Contact wells on a network of wires

(a) A network has the vertices A, B, C, wires of lengths AB = 2 and BC = 1, and one infinite lead at B and one infinite lead at C. A continuous ψ on it has the energy ∫ψ′² − Σgᵢψ(i)², with g = (1, 1/2, 1) at the vertices. Enclose the lowest energy E₀.
(b) As in (a), with g = (1, 1/2, 2).
(c) As in (a), with g = (1, 1/2, 3).

Bounds are rounded outwards (lower ones down, upper ones up). Gaps and percentages come from the rounded numbers as printed.

(a) At fixed values v on the wells, the least ∫(ψ′² + κ²ψ²) is κv·Mv. A stretch of length L adds coth κL to M's diagonal at both ends and −1/sinh κL between them, and a half-line adds 1. So E₀ ≥ −κ² exactly when κM − diag g ≥ 0, and as no off-diagonal entry is positive it is enough that κ(Mv)ᵢ ≥ gᵢvᵢ for one positive v. Rational e^κ makes M rational.

κ = ln(7/2) gives (coth, 1/sinh) = (53/45, 28/45) for L = 1 and (2417/2385, 392/2385) for L = 2. With v = (1, 1, 1),
  (45/53) ln(7/2) ≥ 1, as (Mv)₁ = 2417/2385 − 392/2385 = 45/53
  (1147/477) ln(7/2) ≥ 1/2, as (Mv)₂ = −392/2385 + 2537/795 − 28/45 = 1147/477
  (14/9) ln(7/2) ≥ 1, as (Mv)₃ = −28/45 + 98/45 = 14/9
so E₀ ≥ −ln²(7/2) > −1.570.

κ = ln(11/4) gives (coth, 1/sinh) = (137/105, 88/105) for L = 1 and (14897/14385, 3872/14385) for L = 2. With v = (6, 1, 1),
  (17102/2877) ln(11/4) ≥ 6, as (Mv)₁ = 29794/4795 − 3872/14385 = 17102/2877
  (12763/14385) ln(11/4) ≥ 1/2, as (Mv)₂ = −7744/4795 + 16017/4795 − 88/105 = 12763/14385
  (22/15) ln(11/4) ≥ 1, as (Mv)₃ = −88/105 + 242/105 = 22/15
so E₀ ≥ −ln²(11/4) > −1.024.

κ = ln(8/3) gives (coth, 1/sinh) = (73/55, 48/55) for L = 1 and (4177/4015, 1152/4015) for L = 2. Then v = (6, 1, 1) has Mv = (4782/803, 621/803, 16/11), and κv·Mv = (28692/803 + 621/803 + 16/11) ln(8/3) < 36 + 1/2 + 1 = Σgv². So E₀ ≤ −ln²(8/3) < −0.962.

So −1.024 ≤ E₀ ≤ −0.962, a gap of 6.3% of |E₀|. Numerically (uncertified) E₀ ≈ −0.9916. On the same scale the lower bounds −1.570 and −1.024 miss it by 58% and 3.3%, and the upper by 3.0%.

(b) κ = ln 4 gives (coth, 1/sinh) = (17/15, 8/15) for L = 1 and (257/255, 32/255) for L = 2. With v = (1, 1, 1),
  (15/17) ln 4 ≥ 1, as (Mv)₁ = 257/255 − 32/255 = 15/17
  (211/85) ln 4 ≥ 1/2, as (Mv)₂ = −32/255 + 267/85 − 8/15 = 211/85
  (8/5) ln 4 ≥ 2, as (Mv)₃ = −8/15 + 32/15 = 8/5
so E₀ ≥ −ln²4 > −1.922.

κ = ln 3 gives (coth, 1/sinh) = (5/4, 3/4) for L = 1 and (41/40, 9/40) for L = 2. With v = (3, 1, 2),
  (57/20) ln 3 ≥ 3, as (Mv)₁ = 123/40 − 9/40 = 57/20
  (11/10) ln 3 ≥ 1/2, as (Mv)₂ = −27/40 + 131/40 − 3/2 = 11/10
  (15/4) ln 3 ≥ 4, as (Mv)₃ = −3/4 + 9/2 = 15/4
so E₀ ≥ −ln²3 > −1.207.

κ = ln(11/4) gives (coth, 1/sinh) = (137/105, 88/105) for L = 1 and (14897/14385, 3872/14385) for L = 2. Then v = (2, 1, 2) has Mv = (25922/14385, 3239/2877, 132/35), and κv·Mv = (51844/14385 + 3239/2877 + 264/35) ln(11/4) < 4 + 1/2 + 8 = Σgv². So E₀ ≤ −ln²(11/4) < −1.023.

So −1.207 ≤ E₀ ≤ −1.023, a gap of 17% of |E₀|. Numerically (uncertified) E₀ ≈ −1.0720. On the same scale the lower bounds −1.922 and −1.207 miss it by 79% and 13%, and the upper by 4.6%.

(c) κ = ln 6 gives (coth, 1/sinh) = (37/35, 12/35) for L = 1 and (1297/1295, 72/1295) for L = 2. With v = (1, 1, 1),
  (35/37) ln 6 ≥ 1, as (Mv)₁ = 1297/1295 − 72/1295 = 35/37
  (689/259) ln 6 ≥ 1/2, as (Mv)₂ = −72/1295 + 3961/1295 − 12/35 = 689/259
  (12/7) ln 6 ≥ 3, as (Mv)₃ = −12/35 + 72/35 = 12/7
so E₀ ≥ −ln²6 > −3.211.

κ = ln(9/2) gives (coth, 1/sinh) = (85/77, 36/77) for L = 1 and (6577/6545, 648/6545) for L = 2. With v = (1, 1, 5),
  (77/85) ln(9/2) ≥ 1, as (Mv)₁ = 6577/6545 − 648/6545 = 77/85
  (4399/6545) ln(9/2) ≥ 1/2, as (Mv)₂ = −648/6545 + 20347/6545 − 180/77 = 4399/6545
  (774/77) ln(9/2) ≥ 15, as (Mv)₃ = −36/77 + 810/77 = 774/77
so E₀ ≥ −ln²(9/2) > −2.263.

κ = ln 4 gives (coth, 1/sinh) = (17/15, 8/15) for L = 1 and (257/255, 32/255) for L = 2. Then v = (0, 0, 1) has Mv = (0, −8/15, 32/15), and κv·Mv = (32/15) ln 4 < 3 = Σgv². So E₀ ≤ −ln²4 < −1.921.

So −2.263 ≤ E₀ ≤ −1.921, a gap of 16% of |E₀|. Numerically (uncertified) E₀ ≈ −2.1943. On the same scale the lower bounds −3.211 and −2.263 miss it by 46% and 3.1%, and the upper by 12%.